Raising a lower bound a few operators at a time: 4 electrons in 4 orbitals of thionitrous acid with its S–N bond stretched to 2.50 Å

Thionitrous acid (HNOS, SMILES SN=O), with its S–N bond stretched from 1.68 to 2.50 Å. Bond lengths in Å: N–O 1.20. We keep 4 electrons in 4 localized RHF/cc-pVDZ orbitals, and freeze the other 28. Filled in the mean field: 1 = π(N–O), 2 = σ(S–N). Empty: 3 = σ*(S–N–O), 4 = π*(N–O).

Let a_p and b_p remove an up and a down electron from orbital p, and E_pq = a_p†a_q + b_p†b_q. Then H = Σ h_pq E_pq + ½ Σ (pq|rs) (E_pq E_rs − δ_qr E_ps) is defined by these rounded integrals, with h_pq = h_qp and (pq|rs) = (qp|rs) = (rs|pq). Any others are set to zero. That can drop small repulsion integrals, apart from their mean field, which we add to h. With that and the rounding, this H is only a model of the active space. Energies are in millihartree.
h11 = −1905, h22 = −1510, h33 = −1426, h44 = −1615, h14 = −69, h23 = 290
(11|11) = 603, (11|22) = 315, (11|33) = 388, (11|44) = 567, (22|22) = 430, (22|33) = 410, (22|44) = 365, (33|33) = 438, (33|44) = 436, (44|44) = 613
(12|12) = 6, (13|13) = 10, (14|14) = 181, (23|23) = 152, (24|24) = 11, (34|34) = 17
(11|14) = −69, (11|23) = −130, (22|14) = 73, (22|23) = −36, (33|14) = 55, (33|23) = −84, (44|14) = 31, (44|23) = −164
(12|13) = −6, (12|24) = 8, (12|34) = −8, (13|24) = −8, (13|34) = 6, (14|23) = −48, (24|34) = −12

E₀ is the lowest energy of this finite-basis H for 4 electrons with total spin 0. ⟨H⟩ is linear in the moments γ_pq = ⟨E_pq⟩ and Γ(pq|rs) = ⟨E_pq E_rs⟩ − δ_qr γ_ps, the spin-free one- and two-electron reduced density matrices (RDMs). As H is real, we can take the state to be real, with γ_pq = γ_qp and Γ(pq|rs) = Γ(rs|pq) = Γ(qp|sr). Minimizing ⟨H⟩ over all values of the moments that meet a chosen set of necessary conditions is a semidefinite program, and gives a lower bound (the variational 2-RDM method, or bootstrap).

Our operators are the excitations E_pq, the triplet excitations M_pq = √6 b_p†a_q, the singlet pairs S_pq = b_q a_p + b_p a_q, the triplet pairs T_pq = √6 a_q a_p, the hole pairs S† and T†, and c_p = √2 a_p and c†. The square roots only clear fractions. Averaging a state over all directions of its spin leaves γ and Γ unchanged, so we always do so, for trial states too. Then γ and Γ determine the averages of our operators' products. Normal ordering gives
⟨E_pq†E_rs⟩ = δ_pr γ_qs + Γ(qp|rs)
⟨M_pq†M_rs⟩ = 3δ_pr γ_qs − Γ(qp|rs) − 2Γ(qs|rp)
⟨S_pq†S_rs⟩ = Γ(pr|qs) + Γ(ps|qr)
⟨T_pq†T_rs⟩ = Γ(pr|qs) − Γ(ps|qr)
For holes, add 2δ_pq w_rs + 2δ_rs w_pq − δ_ps w_rq − δ_rq w_ps to each Γ(pq|rs), where w = δ − γ.

The N-representability conditions that we impose are:
- Sum rules, two for the number of electrons and one for the total spin: R = Σ γ_pp − 4, R_pq = Σ_r Γ(pq|rr) − 3γ_pq and V_pq = Σ_r Γ(pr|rq) are zero.
- Box bounds: 0 ≤ γ_pp ≤ 2, 0 ≤ Γ(pp|qq) ≤ 4, and any other γ is within ±1 and Γ within ±2.
- ⟨A†A⟩ ≥ 0 for each single operator A above.
- The square O†O has ⟨O†O⟩ ≥ 0 for every real combination O of the operators in a chosen basis, so that their moment matrix ⟨A†B⟩ is positive semidefinite. It has a block for each type of operator, and the constant 1 counts as type E. Complete blocks give the P (S, T), Q (S†, T†) and G (E, M) conditions.

This H is small enough to diagonalize, so we do that first. To make a trial state, we take the main kets of the exact lowest state, and optimize and round their amplitudes. This trial state, which we don't normalize, gives an upper bound. In its kets, pq creates the singlet pair a_p†b_q† + a_q†b_p†, and pp creates a_p†b_p†.
ψ = 50|11 22⟩ − 15|11 33⟩ − 11|22 44⟩ + 4|33 44⟩ − 2|12 34⟩ + 2|14 22⟩
Its energy is U ≈ −4639.327, and its correlation energy, counted from its first ket, is 90. The orbitals hold 1.90, 1.83, 0.17 and 0.10 electrons. By the gap we mean U minus the lower bound, and by a gain or loss a rise or fall of the lower bound. We also solve with complete blocks beforehand, and use that bound and E₀ to judge our progress and decide when to stop.

We start with these operators in the basis:
Complete blocks: S, T
The bound is then −4844.9.

At each step we look for single operators or small groups that would rule out the current minimizer, and shortlist them, mainly by cheap estimates that use ψ. We try each candidate by solving again, and keep the one that raises the bound most per operator. Those that we show or work through are picked afterwards: the winner, and a sample that favours large gains and violations. Choices are made before rounding, and ties or very near ties are broken arbitrarily. Gains, losses and computed bounds follow from the rounded gaps, so a very small gain or loss shows as zero. Moments, matrix entries, weights and other diagnostics are each rounded from unrounded values, so they can disagree in the last digits, or show as zero when small. Numbers are computed in floating point unless they are called proved. Proved bounds are rounded outwards, and the windows between them come from the printed numbers, as do percentages. By the minimizer we mean the optimal moments, taken near their analytic centre if they aren't unique.

Step 1. The gap is 205.6. We try 22 candidates, and show 9.
(a) The minimizer has Γ(11|14) = 0.40 (0.07 in ψ; coefficient −138 in ⟨H⟩, counting every term with this moment), γ14 = −0.19 (0.05 in ψ; coefficient −138 in ⟨H⟩), Γ(11|11) = 1.60 (1.89 in ψ), γ11 = 1.75, γ44 = 0.45, Γ(11|44) = 0.41 and Γ(14|41) = −0.20. For O = S14† − 0.9 S11†,
⟨O†O⟩ = [2 − γ11 − γ44 + Γ(11|44) + Γ(14|41)] + 0.81[4 − 4γ11 + 2Γ(11|11)] − 1.8[2Γ(11|14) − 2γ14] = 0.01 + 0.16 − 2.12 = −1.95, against 0.11 in ψ.
Adding S11† and S14† gains 49.3.
(b) For O = M11 + 0.9 M14,
⟨O†O⟩ = [3γ11 − 3Γ(11|11)] + 0.81[3γ44 − 2Γ(11|44) − Γ(14|41)] + 1.8[3γ14 − 3Γ(11|14)] = 0.45 + 0.59 − 3.19 = −2.15, against 0.18 in ψ.
Adding M11 and M14 gains 21.5.
(c) The minimizer has Γ(12|12) = −1.40 (0.00 in ψ; coefficient 6 in ⟨H⟩), γ22 = 1.62, Γ(11|22) = 3.10 and Γ(12|21) = −1.35. For O = M12 − M21,
⟨O†O⟩ = [3γ22 − 2Γ(11|22) − Γ(12|21)] + [3γ11 − 2Γ(11|22) − Γ(12|21)] + 6Γ(12|12) = 0.01 + 0.40 − 8.40 = −7.99, against 0.73 in ψ.
Adding M12 and M21 gains 5.8.
Gains from other candidates: E12 and E21 → 4.3; M12 and M13 → 12.7; M12 and M42 → 16.4; S11† and S22† → 5.8; S11† and S23† → 2.6; S11† and S44† → 16.6.
We keep S11† and S14†.

The dual solution is a certificate: it writes ⟨H⟩ as the bound plus nonnegative terms, such as weighted squares. A term's slack is its value in ψ, so the slacks add up to the gap and show where the bound, or ψ, falls short. In a tight certificate, an operator's square can therefore have a large weight only if the operator nearly annihilates ψ. A certificate's split into squares isn't unique, so squares that we quote in different places can come from different splits.

Step 2. The gap is 156.3. We try 22 candidates.
Slack in each block or other part of the certificate, leaving out any that rounds to zero: single operators 10, S 83, S† 4, T 59.
The off-diagonal moments that lower the minimizer's energy most, relative to ψ, are Γ(11|23) = 0.60 (0.00 in ψ; coefficient −260 in ⟨H⟩), Γ(14|23) = 1.01 (0.07 in ψ; coefficient −96 in ⟨H⟩) and Γ(14|14) = −0.62 (−0.42 in ψ; coefficient 181 in ⟨H⟩).
As a check, we then solve for each operator not yet in block S†, with these gains: S12† → 0.0; S13† → 0.0; S22† → 2.7; S23† → 2.6; S24† → 0.0; S33† → 2.4; S34† → 0.0; S44† → 12.8.
The best of these is also the best of our candidates. We keep S44†, which puts a singlet pair into π*(N–O). To see why S11† and S44† go together, note that S11†|22 44⟩ = S44†|11 22⟩. These kets have amplitudes −11 and 50 in ψ, so they cancel in S11† + 0.22 S44†. Its square averages to 0.0007 in ψ, against 0.19 for S11† alone. The new certificate has S44† in the square of S11† − 0.41 S14† + 0.27 S44†, with weight 69, and its cross terms with S44† supply 75 of the coefficient 181 of Γ(14|14) in ⟨H⟩.

Step 3. The gap is 143.5. We try 22 candidates, and show 7.
Terms with most slack, taking at most one from each block: the square of T34 − 0.39 T24 + 0.37 T12 − 0.06 T13 with weight 52 has 44; the square of S13 − 0.41 S24 + 0.4 S34 − 0.4 S12 with weight 94 has 38.
Gains from some candidates: E12 and E21 → 3.4; E14 and E32 → 9.4; M12 and M21 → 3.7; M13 and M21 → 1.5; S22† → 3.7; S23† → 3.5; S33† → 3.4.
A larger group can help where its members can't. So when progress is slow, we may also add many of a block's operators at once, and repeatedly drop those that the certificate needs least. Of the groups along the way that are small enough for one step (never over 14) and keep over 15% of the gain that the pruning starts with, we take the one that gains most per operator. Blocks that are hardly violated or lack fewer than four operators are left out. A dash means that the operators added gain too little to be worth pruning, or that pruning left no such group.
block | lowest eigenvalue if complete | missing operators | gain from all | group left by pruning | its gain | per operator
E | −1.5 | 17 | 134.0 | 1, E14, E22, E23, E32, E41 | 107.6 | 17.9
M | −4.5 | 16 | 42.6 | M11, M12, M23, M32, M33, M43 | 29.5 | 4.9
S† | −2.8 | 7 | 42.5 | S22†, S23†, S33† | 42.5 | 14.2
We keep the constant, E14, E22, E23, E32 and E41.

Step 4. The gap is 35.9. We try 22 candidates, and show 12.
Slack by part: single operators 3.2, E 15.8, S 12.1, S† 0.3, T 4.5.
Terms with most slack: the square of E23 + 0.6 E22 + 0.41 E32 − 1.18 + … with weight 98 has 14; the square of S44 + 0.63 S33 + 0.48 S11 + 0.35 S22 + … with weight 19 has 6.
(a) The minimizer has Γ(12|13) = 0.25 (0.00 in ψ; coefficient −12 in ⟨H⟩), γ11 = 1.81, γ33 = 0.29, Γ(11|22) = 3.33, Γ(11|33) = 0.34, Γ(12|21) = −1.54 and Γ(13|31) = −0.24. For O = M21 + 0.9 M13,
⟨O†O⟩ = [3γ11 − 2Γ(11|22) − Γ(12|21)] + 0.81[3γ33 − 2Γ(11|33) − Γ(13|31)] − 5.4Γ(12|13) = 0.31 + 0.35 − 1.35 = −0.69, against 0.50 in ψ.
Adding M13 and M21 gains 0.7. The new minimizer satisfies this square mainly by moving Γ(12|13) from 0.25 to 0.12.
(b) The minimizer has Γ(12|12) = −0.98 (0.00 in ψ; coefficient 6 in ⟨H⟩), γ22 = 1.71, Γ(11|11) = 1.76 and Γ(22|22) = 1.55. For O = S11† + S22†,
⟨O†O⟩ = [4 − 4γ11 + 2Γ(11|11)] + [4 − 4γ22 + 2Γ(22|22)] + 4Γ(12|12) = 0.28 + 0.26 − 3.92 = −3.38, against 0.52 in ψ.
Adding S22† gains 1.1. The new minimizer satisfies this square mainly by moving Γ(12|12) from −0.98 to 0.00.
Gains from other candidates: E11 → 4.4; E12 and E13 → 3.6; E33 → 16.0; M12 and M21 → 0.8; M12 and M24 → 0.7; M12 and M31 → 0.3; M23 and M33 → 0.0; M32 and M33 → 0.1; S23† → 2.0; S33† → 0.0.
We keep E33, which counts the electrons in σ*(S–N–O). The sum E22 + E33 counts the electrons in σ(S–N) and σ*(S–N–O) together, and that number fluctuates much less than its parts: its variance is 0 in ψ, against 0.31 for E33 alone. The new certificate has E33 in the square of E23 + 0.87 E22 + 0.69 E33 − 1.69 + …, with weight 103.

Step 5. The gap is 19.87. We try 22 candidates.
As a check, we then solve for each operator not yet in block E, with these gains: E11 → 4.77; E12 → 0.00; E13 → 0.00; E21 → 0.00; E24 → 0.00; E31 → 0.00; E34 → 0.00; E42 → 0.00; E43 → 0.00; E44 → 4.77.
And for each not yet in block S†: S12† → 0.00; S13† → 0.00; S22† → 3.07; S23† → 0.10; S24† → 0.00; S33† → 1.56; S34† → 0.00.
The best of these is also the best of our candidates. We keep E11, which counts the electrons in π(N–O). The new certificate has E11 in the square of E14 − 0.46 E23 + 0.27 E41 − 0.23 E11 + 0.48 + …, with weight 178, and its cross terms with E11 supply −106 of the coefficient −138 of Γ(11|14) in ⟨H⟩.

Step 6. The gap is 15.10. We try 22 candidates, and show 8.
(a) The minimizer has Γ(12|12) = −1.30 (0.00 in ψ; coefficient 6 in ⟨H⟩), γ11 = 1.88, γ22 = 1.84, Γ(11|11) = 1.88 and Γ(22|22) = 1.81. For O = S11† + S22†,
⟨O†O⟩ = [4 − 4γ11 + 2Γ(11|11)] + [4 − 4γ22 + 2Γ(22|22)] + 4Γ(12|12) = 0.24 + 0.26 − 5.20 = −4.70, against 0.52 in ψ.
Adding S22† gains 2.87.
(b) The minimizer has Γ(12|42) = −0.19 (0.00 in ψ; coefficient 16 in ⟨H⟩), γ44 = 0.12, Γ(12|21) = −1.79 and Γ(24|42) = −0.05. For O = E12 + 0.9 E24,
⟨O†O⟩ = [γ22 + Γ(12|21)] + 0.81[γ44 + Γ(24|42)] + 1.8Γ(12|42) = 0.05 + 0.06 − 0.34 = −0.23, against 0.11 in ψ.
Adding E12 and E24 gains 0.61, though neither helps alone.
Gains from other candidates: E12 and E21 → 1.21; E13 and E21 → 0.05; M12 and M21 → 1.21; M12 and M24 → 0.64; M13 and M21 → 0.04; M13, M34 and M43 → 0.22.
We keep S22†, which puts a singlet pair into σ(S–N).

Step 7. The gap is 12.23. We try 22 candidates, and show 11.
Slack by part: single operators 3.7, E 3.8, S 3.6, S† 0.7, T 0.4.
(a) The minimizer has Γ(23|32) = 0.034 (0.00 in ψ; coefficient 152 in ⟨H⟩), Γ(22|33) = 0.034 (0.006 in ψ), γ22 = 1.826, γ33 = 0.174, Γ(22|22) = 1.797 and Γ(33|33) = 0.174. For O = M33 + 0.7 M22,
⟨O†O⟩ = [3γ33 − 3Γ(33|33)] + 0.49[3γ22 − 3Γ(22|22)] − 1.4[Γ(22|33) + 2Γ(23|32)] = 0.000 + 0.043 − 0.143 = −0.100, against 0.025 in ψ.
Adding M22 and M33 gains 2.46.
(b) The minimizer has Γ(12|42) = −0.04 (0.00 in ψ; coefficient 16 in ⟨H⟩) and Γ(22|22) = 1.797 (1.822 in ψ). For A = S22†, B = S14† and C = S33†,
⟨A†A⟩ = 4 − 4γ22 + 2Γ(22|22) = 0.29
⟨A†B⟩ = 2Γ(12|42) = −0.08, ⟨B†B⟩ = 2 − γ11 − γ44 + Γ(11|44) + Γ(14|41) = 0.04
⟨A†C⟩ = 2Γ(23|23) = −1.12, ⟨B†C⟩ = 2Γ(13|43) = 0.03, ⟨C†C⟩ = 4 − 4γ33 + 2Γ(33|33) = 3.65
So O = A + 0.6B + 0.3C has ⟨O†O⟩ = −0.12, against 0.005 in ψ.
Adding S33† gains 1.45.
(c) The minimizer has Γ(23|23) = −0.558. For O = M23 − 0.3 M32,
⟨O†O⟩ = [3γ33 − 2Γ(22|33) − Γ(23|32)] + 0.09[3γ22 − 2Γ(22|33) − Γ(23|32)] + 1.8Γ(23|23) = 0.420 + 0.484 − 1.004 = −0.100, against 0.012 in ψ.
Adding M23 and M32 gains 1.63.
Gains from other candidates: E13 and E21 → 0.40; M11 and M14 → 0.39; M11 and M23 → 0.17; M11 and M41 → 0.26; M13 and M21 → 0.31; M14 and M44 → 0.08; M23 and M33 → 0.21; S23† → 0.79.
We keep S33†, which puts a singlet pair into σ*(S–N–O). Note that S22†|11 33⟩ = S33†|11 22⟩. These kets have amplitudes −15 and 50 in ψ, so they cancel in S22† + 0.3 S33†. Its square averages to 0.0017 in ψ, against 0.33 for S22† alone. The new certificate has S33† in the square of S22† + 0.3 S33† + 0.15 S14† + 0.04 S44† + …, with weight 25, and its cross terms with S33† supply 30 of the coefficient 152 of Γ(23|23) in ⟨H⟩.

In tables, O combines the new operators, and perhaps some already in the basis, so that its square has a negative average at the minimizer.

Step 8. The gap is 10.78. We try 22 candidates, and show 8.
Terms with most slack: the square of E14 + 0.26 E41 − 0.21 E11 − 0.18 E23 + … with weight 187 has 2.3; the square of S24 − 0.72 S34 − 0.3 S13 + 0.13 S12 with weight 20 has 2.0; the square of S13† with weight 14 has 1.3.
The minimizer has Γ(23|32) = 0.023 (−0.003 in ψ; coefficient 152 in ⟨H⟩), Γ(22|33) = 0.023 (0.006 in ψ), γ22 = 1.825, γ33 = 0.175, Γ(22|22) = 1.819 and Γ(33|33) = 0.175. For O = M33 + 0.9 M22,
⟨O†O⟩ = [3γ33 − 3Γ(33|33)] + 0.81[3γ22 − 3Γ(22|22)] − 1.8[Γ(22|33) + 2Γ(23|32)] = 0.000 + 0.015 − 0.124 = −0.109, against 0.030 in ψ.
Adding M22 and M33 gains 1.73.
Other candidates:
add | O | ⟨O†O⟩ | in ψ | gain
E13, E21, E34 | E21 − 0.9 E13 − 0.7 E34 | −0.20 | 0.13 | 0.37
E21, E34 | E34 − 0.7 E21 | −0.045 | 0.079 | 0.05
M13, M21 | M13 + M21 | −0.23 | 0.51 | 0.06
M14, M32, M41 | M14 − 0.2 M41 + 0.1 M32 | −0.095 | 0.027 | 3.14
M23, M32 | M23 − 0.3 M32 | −0.051 | 0.012 | 0.72
M23, M33 | M33 + 0.2 M23 | −0.013 | 0.037 | 0.07
S23† | S23† − 0.7 S11† | −0.22 | 0.10 | 1.98
We keep S23†, which puts a singlet pair into σ(S–N) and σ*(S–N–O).

Step 9. The gap is 8.80. We try 22 candidates, and show 9.
(a) The minimizer has Γ(13|24) = 0.31 (0.07 in ψ; coefficient −16 in ⟨H⟩) and Γ(14|14) = −0.46 (−0.42 in ψ; coefficient 181 in ⟨H⟩). For A = M14, B = M41 and C = M32,
⟨A†A⟩ = 3γ44 − 2Γ(11|44) − Γ(14|41) = 0.33
⟨A†B⟩ = −3Γ(14|14) = 1.38, ⟨B†B⟩ = 3γ11 − 2Γ(11|44) − Γ(14|41) = 5.62
⟨A†C⟩ = −2Γ(13|24) − Γ(14|23) = −0.75, ⟨B†C⟩ = −2Γ(12|34) − Γ(14|32) = −0.10, ⟨C†C⟩ = 3γ22 − 2Γ(22|33) − Γ(23|32) = 5.46
So O = A − 0.2B + 0.1C has ⟨O†O⟩ = −0.089, against 0.027 in ψ.
Adding M14, M32 and M41 gains 1.90.
(b) The minimizer has Γ(12|21) = −1.791 (−1.73 in ψ; coefficient 6 in ⟨H⟩), Γ(34|43) = −0.078 (−0.01 in ψ; coefficient 17 in ⟨H⟩), γ22 = 1.828, γ33 = 0.172 and Γ(12|34) = 0.083. For O = E12 − 0.7 E43,
⟨O†O⟩ = [γ22 + Γ(12|21)] + 0.49[γ33 + Γ(34|43)] − 1.4Γ(12|34) = 0.037 + 0.046 − 0.116 = −0.033, against 0.079 in ψ.
Adding E12 and E43 gains 0.01.
Gains from other candidates: E12, E21 and E43 → 0.01; M11 and M14 → 0.06; M11 and M44 → 0.12; M22 and M23 → 0.03; M23, M32 and M41 → 1.54; S12†, S13† and S34† → 0.08; S12† and S34† → 0.08.
We keep M14, M32 and M41. Note that M14|22 44⟩ = −M41|11 22⟩. These kets have amplitudes −11 and 50 in ψ, so they cancel in M14 − 0.22 M41. Its square averages to 0.010 in ψ, against 0.29 for M14 alone. The new certificate has M41 in the square of M14 − 0.23 M41 + 0.06 M32, with weight 40, and its cross terms with M41 supply 56 of the coefficient 181 of Γ(14|14) in ⟨H⟩.

Step 10. The gap is 6.90. We try 10 candidates, and show 6.
(a) The minimizer has Γ(14|14) = −0.442 (−0.423 in ψ; coefficient 181 in ⟨H⟩) and Γ(14|44) = −0.020 (−0.015 in ψ; coefficient 62 in ⟨H⟩). For A = M14, B = M44, C = M41 and D = M32,
⟨A†A⟩ = 3γ44 − 2Γ(11|44) − Γ(14|41) = 0.3313
⟨A†B⟩ = −3Γ(14|44) = 0.0601, ⟨B†B⟩ = 3γ44 − 3Γ(44|44) = 0.019
⟨A†C⟩ = −3Γ(14|14) = 1.3264, ⟨B†C⟩ = 3γ14 − 3Γ(14|44) = 0.222, ⟨C†C⟩ = 3γ11 − 2Γ(11|44) − Γ(14|41) = 5.638
⟨A†D⟩ = −2Γ(13|24) − Γ(14|23) = −0.385, ⟨B†D⟩ = −Γ(23|44) − 2Γ(24|43) = −0.042, ⟨C†D⟩ = −2Γ(12|34) − Γ(14|32) = −0.26, ⟨D†D⟩ = 3γ22 − 2Γ(22|33) − Γ(23|32) = 5.44
So O = A − 0.5B − 0.21C + 0.06D has ⟨O†O⟩ = −0.0034, against 0.011 in ψ.
Adding M44 gains 0.07.
(b) The minimizer has Γ(12|34) = 0.17 (0.07 in ψ; coefficient −16 in ⟨H⟩). For A = M23, B = M14 and C = M32,
⟨A†A⟩ = 3γ33 − 2Γ(22|33) − Γ(23|32) = 0.532
⟨A†B⟩ = −2Γ(12|34) − Γ(14|32) = −0.263, ⟨B†B⟩ = 3γ44 − 2Γ(11|44) − Γ(14|41) = 0.33
⟨A†C⟩ = −3Γ(23|23) = 1.68, ⟨B†C⟩ = −2Γ(13|24) − Γ(14|23) = −0.39, ⟨C†C⟩ = 3γ22 − 2Γ(22|33) − Γ(23|32) = 5.44
So O = A + 0.4B − 0.3C has ⟨O†O⟩ = −0.050, against 0.026 in ψ.
Adding M23 gains 0.25.
Gains from other candidates: E12 and E43 → 0.32; E21 and E34 → 0.32; M22 → 0.10; M33 → 0.10.
We keep M23, which moves an electron from σ*(S–N–O) to σ(S–N) and flips its spin. Note that M23|11 33⟩ = −M32|11 22⟩. These kets have amplitudes −15 and 50 in ψ, so they cancel in M23 − 0.3 M32. Its square averages to 0.012 in ψ, against 0.51 for M23 alone. The new certificate has M23 in the square of M23 − 0.29 M32 + 0.18 M14 + 0.03 M41, with weight 17, and its cross terms with M23 supply 29 of the coefficient 152 of Γ(23|23) in ⟨H⟩.

Step 11. The gap is 6.65. We try 12 candidates, and show 7.
(a) The minimizer has Γ(12|34) = 0.15 (0.07 in ψ; coefficient −16 in ⟨H⟩) and Γ(13|34) = 0.016 (0.000 in ψ; coefficient 12 in ⟨H⟩). For A = M33, B = M14, C = M23 and D = M41,
⟨A†A⟩ = 3γ33 − 3Γ(33|33) = 0
⟨A†B⟩ = −2Γ(13|34) − Γ(14|33) = −0.046, ⟨B†B⟩ = 3γ44 − 2Γ(11|44) − Γ(14|41) = 0.334
⟨A†C⟩ = −3Γ(23|33) = −0.05, ⟨B†C⟩ = −2Γ(12|34) − Γ(14|32) = −0.22, ⟨C†C⟩ = 3γ33 − 2Γ(22|33) − Γ(23|32) = 0.53
⟨A†D⟩ = −2Γ(13|34) − Γ(14|33) = −0.05, ⟨B†D⟩ = −3Γ(14|14) = 1.31, ⟨C†D⟩ = −2Γ(13|24) − Γ(14|23) = −0.44, ⟨D†D⟩ = 3γ11 − 2Γ(11|44) − Γ(14|41) = 5.64
So O = A + 0.9B + 0.3C − 0.2D has ⟨O†O⟩ = −0.087, against 0.039 in ψ.
Adding M33 gains 0.25.
(b) The minimizer has Γ(12|24) = −0.069 (−0.054 in ψ; coefficient 16 in ⟨H⟩) and γ22 = 1.819 (1.827 in ψ). For A = M22, B = M14 and C = M41,
⟨A†A⟩ = 3γ22 − 3Γ(22|22) = 0.017
⟨A†B⟩ = −2Γ(12|24) − Γ(14|22) = 0.046, ⟨B†B⟩ = 3γ44 − 2Γ(11|44) − Γ(14|41) = 0.334
⟨A†C⟩ = −2Γ(12|24) − Γ(14|22) = 0.046, ⟨B†C⟩ = −3Γ(14|14) = 1.314, ⟨C†C⟩ = 3γ11 − 2Γ(11|44) − Γ(14|41) = 5.64
So O = A − 0.8B + 0.2C has ⟨O†O⟩ = −0.019, against 0.025 in ψ.
Adding M22 gains 0.18.
Gains from other candidates: E12, E21 and E43 → 0.20; E12 and E43 → 0.13; E21 and E34 → 0.13; M44 → 0.15; S12†, S13† and S24† → 0.02.
We keep M33, which flips the spin in σ*(S–N–O). The new certificate has M33 in the square of M23 + 0.73 M33 − 0.27 M32 + 0.13 M14 + …, with weight 19, and its cross terms with M33 supply −59 of the coefficient −168 of Γ(23|33) in ⟨H⟩.

Step 12. The gap is 6.40. We try 8 candidates, and show 5.
Slack by part: single operators 0.5, E 2.9, M 0.9, S 1.0, S† 0.8, T 0.3.
Terms with most slack: the square of E14 − 0.53 E23 + 0.26 E41 − 0.23 E32 + … with weight 175 has 1.8; the square of S34 − 0.92 S24 + 0.51 S13 − 0.13 S12 with weight 7.5 has 0.7.
(a) The minimizer has Γ(12|34) = 0.16 (0.07 in ψ; coefficient −16 in ⟨H⟩) and Γ(12|12) = 0.07 (0.00 in ψ; coefficient 6 in ⟨H⟩). For A = E12, B = E34, C = E21 and D = E43,
⟨A†A⟩ = γ22 + Γ(12|21) = 0.05
⟨A†B⟩ = Γ(12|43) = 0, ⟨B†B⟩ = γ44 + Γ(34|43) = 0.05
⟨A†C⟩ = Γ(12|12) = 0.07, ⟨B†C⟩ = Γ(12|34) = 0.16, ⟨C†C⟩ = γ11 + Γ(12|21) = 0.12
⟨A†D⟩ = Γ(12|34) = 0.16, ⟨B†D⟩ = Γ(34|34) = 0.07, ⟨C†D⟩ = Γ(12|43) = 0, ⟨D†D⟩ = γ33 + Γ(34|43) = 0.12
So O = A + B − 0.9C − 0.9D has ⟨O†O⟩ = −0.53, against 0.21 in ψ.
Adding E12, E21, E34 and E43 gains 0.71.
(b) The minimizer has Γ(44|44) = 0.114 (0.095 in ψ). For A = M44 and B = M41,
⟨A†A⟩ = 3γ44 − 3Γ(44|44) = 0
⟨A†B⟩ = 3γ14 − 3Γ(14|44) = 0.22, ⟨B†B⟩ = 3γ11 − 2Γ(11|44) − Γ(14|41) = 5.65
So O = A − 0.04B has ⟨O†O⟩ = −0.0086, against 0.017 in ψ.
Adding M44 gains 0.05.
(c) The minimizer has Γ(12|34) = 0.16 (0.07 in ψ; coefficient −16 in ⟨H⟩), Γ(34|43) = −0.06 (−0.01 in ψ; coefficient 17 in ⟨H⟩), γ11 = 1.89, γ44 = 0.11 and Γ(12|21) = −1.76. For O = E34 − 0.8 E21,
⟨O†O⟩ = [γ44 + Γ(34|43)] + 0.64[γ11 + Γ(12|21)] − 1.6Γ(12|34) = 0.050 + 0.083 − 0.256 = −0.123, against 0.089 in ψ.
Adding E21 and E34 gains 0.18, though neither helps alone.
Gains from other candidates: E12 and E43 → 0.17; M11 → 0.02.
We keep E12, E21, E34 and E43. The new certificate has E21 in the square of E34 + 0.94 E12 − 0.79 E21 − 0.76 E43, with weight 4.8, and its cross terms with E21 supply −7.6 of the coefficient −16 of Γ(12|34) in ⟨H⟩.

Step 13. The gap is 5.69. We try 14 candidates, and show 6.
(a) The minimizer has Γ(13|31) = −0.179 (−0.159 in ψ; coefficient 10 in ⟨H⟩), Γ(33|33) = 0.179 (0.167 in ψ), Γ(11|33) = 0.299 (0.317 in ψ), γ11 = 1.886, γ33 = 0.180 and Γ(11|11) = 1.877. For O = M33 − 0.8 M11,
⟨O†O⟩ = [3γ33 − 3Γ(33|33)] + 0.64[3γ11 − 3Γ(11|11)] + 1.6[Γ(11|33) + 2Γ(13|31)] = 0.003 + 0.017 − 0.094 = −0.074, against 0.033 in ψ.
Adding M11 gains 0.60.
(b) The minimizer has Γ(13|31) = −0.179 (−0.159 in ψ; coefficient 10 in ⟨H⟩). For A = E13 and B = E42,
⟨A†A⟩ = γ33 + Γ(13|31) = 0.0015
⟨A†B⟩ = Γ(13|24) = 0.117, ⟨B†B⟩ = γ22 + Γ(24|42) = 1.71
So O = A − 0.07B has ⟨O†O⟩ = −0.0065, against 0.012 in ψ.
Adding E13 and E42 gains 0.11, and separately they gain 0.01 and 0.00.
(c) The minimizer has Γ(33|44) = 0.059 (0.028 in ψ), Γ(44|44) = 0.113 (0.095 in ψ), γ44 = 0.114 and Γ(34|43) = −0.004. For O = M33 + M44,
⟨O†O⟩ = [3γ33 − 3Γ(33|33)] + [3γ44 − 3Γ(44|44)] − 2[Γ(33|44) + 2Γ(34|43)] = 0.003 + 0.003 − 0.102 = −0.096, against 0.008 in ψ.
Adding M44 gains 0.99.
Gains from other candidates: E24 and E31 → 0.14; E24, E31 and E42 → 0.16; E24 and E42 → 0.06.
We keep M44, which flips the spin in π*(N–O). The new certificate has M44 in the square of M14 − 0.66 M44 − 0.38 M33 − 0.21 M23 + 0.11 M32 + …, with weight 31, and its cross terms with M44 supply −8.6 of the coefficient −24 of Γ(24|43) in ⟨H⟩.

With 24 operators added, the bound is −4644.03 and the gap is 4.70. We stop here, because little is left to gain in this way.

Gains from completing one block: E → 0.13; M → 0.01; S† → 0.00; T† → 0.00.
Completing every block, which gives all of P, Q and G, would leave a gap of 4.54. Adding the T1 and T2 conditions as well, ⟨O†O + OO†⟩ ≥ 0 for every cubic O, would leave 1.488.

To see which of the first 12 choices still matter, we take each out of the final basis in turn:
operators | gain when added | loss if removed now
S11†, S14† | 49.3 | 2.11
S44† | 12.8 | 0.84
1, E14, E22, E23, E32, E41 | 107.6 | 96.2
E33 | 16.0 | 2.01
E11 | 4.77 | 5.71
S22† | 2.87 | 1.22
S33† | 1.45 | 0.72
S23† | 1.98 | 0.51
M14, M32, M41 | 1.90 | 3.33
M23 | 0.25 | 0.37
M33 | 0.25 | 0.90
E12, E21, E34, E43 | 0.71 | 1.65

Call an orbital full if it holds over 1.5 electrons in ψ, empty if under 0.5, and otherwise half-full. This is what the bound loses when a whole class of operators is taken out of the basis, leaving aside the constant and any linear operators:
block | takes electrons from | puts them into | operators | loss
E | full | full | 4 | 6.73
E | empty | full | 2 | 96.2
E | full | empty | 2 | 96.0
E | empty | empty | 3 | 3.42
M | empty | full | 2 | 3.23
M | full | empty | 2 | 3.20
M | empty | empty | 2 | 1.50
S | full, full | – | 3 | 2.34
S | empty, full | – | 4 | 2.31
S | empty, empty | – | 3 | 5.45
S† | – | full, full | 2 | 2.92
S† | – | empty, full | 2 | 1.93
S† | – | empty, empty | 2 | 1.93
T | full, full | – | 1 | 0.00
T | empty, full | – | 4 | 0.63
T | empty, empty | – | 1 | 0.00

Every eigenstate is also stationary, with ⟨[H, E_pq]⟩ = 0, which is linear in the same moments.
This is what the most violated of these conditions would have gained at step 6, where the gap was 15.10 and our choice gained 2.87:
condition | value at the minimizer | gain
⟨[H, E14]⟩ = 0 | −7.3 | 0.04
⟨[H, E23]⟩ = 0 | 3.0 | 0.01
Imposing them for all p and q gains 0.04 at that step, 0.00 with the final basis, and 0.00 with complete blocks.

For a proof in whole numbers, we take the conditions that we chose, and leave out operators or split blocks wherever that loses little. We then search for whole numbers near their sum-of-squares certificate for 20⟨H⟩, by lattice reduction and simulated annealing, having found nothing good enough for 4⟨H⟩ or 10⟨H⟩. Each Gram matrix Z below is given by its lower triangle. It is positive semidefinite, since in Gaussian elimination every pivot is positive, and so Σ Z_AB ⟨A†B⟩ ≥ 0.

1: 13097
E14: −2424 4427
E22: −6298 1643 3090
E23: −4861 −794 2105 2766
E33: −5897 1364 2873 2039 2680
E32: −1316 −528 531 893 529 306
E41: −304 1065 269 −332 208 −170 264
E11: −330 −611 73 445 97 175 −165 128
Pivots: 13097, 3978, 4.2, 35, 1.1, 0.08, 0.14, 0.02

E12: 157
E34: 109 80
E43: −110 −76 80
E21: −78 −58 55 43
Pivots: 157, 4.3, 2.9, 0.67

M14: 822
M23: 11 529
M33: 15 353 394
M44: −347 109 164 268
M32: 43 −153 −97 −49 47
M41: −177 17 5 75 −15 39
Pivots: 822, 529, 158, 41, 0.006, 0.006

S14: 222
S23: −159 185
S44: 72 −105 136
S33: 40 −70 116 130
S22: 11 −21 37 41 13
S11: 9 −18 28 25 8 6
Pivots: 222, 71, 73, 27, 0.03, 0.03

S34: 331
S12: −40 5
Pivots: 331, 0.17

S11†: 360
S14†: −165 306
S22†: 61 69 145
S23†: −42 −83 13 111
S44†: 79 −24 18 −15 18
S33†: 25 20 43 0 7 13
Pivots: 360, 230, 94, 18, 0.01, 0.01

T23: 889
T14: −82 21
Pivots: 889, 13

Sum rules: −19203 R + 5681 R11 − 904 R14 + 468 R22 − 6440 R23 + 1885 R33 + 6832 R44 − 511 V11 + 320 V14 + 426 V22 − 240 V23 + 711 V33 − 206 V44
Subtract the averages of all these from 20⟨H⟩. For example, these coefficients of 20⟨H⟩ split as follows:
γ14: −2760 = −6678 (E) + 450 (M) + 756 (S†) + 2712 (sum rules)
Γ(11|14): −2760 = −1552 (E) + 36 (S) − 660 (S†) − 584 (sum rules)
Γ(12|21): 120 = 200 (E) + 5 (S) − 85 (sum rules)
Γ(14|14): 3620 = 2130 (E) + 1062 (M) + 112 (S) + 316 (S†)
Γ(14|22): 2920 = 3824 (E) − 904 (sum rules)
Γ(14|23): −1920 = −1720 (E) − 120 (M) − 80 (S)
Γ(23|23): 3040 = 1786 (E) + 918 (M) + 164 (S) + 172 (S†)
The remainder is −92887 + 68Γ(22|33), which by the box bounds is at least −92887.
So E₀ ≥ −92887/20. The computed bound was −4644.03, so this shorter proof gives up 0.32.

With the trial state, we have proved −4644.35 ≤ E₀ ≤ −4639.32, a window of 5.03, or 5.6% of ψ's correlation energy. Our earlier diagonalization gave E₀ ≈ −4640.69, so the lower bound is off by 3.66 and the upper by 1.37.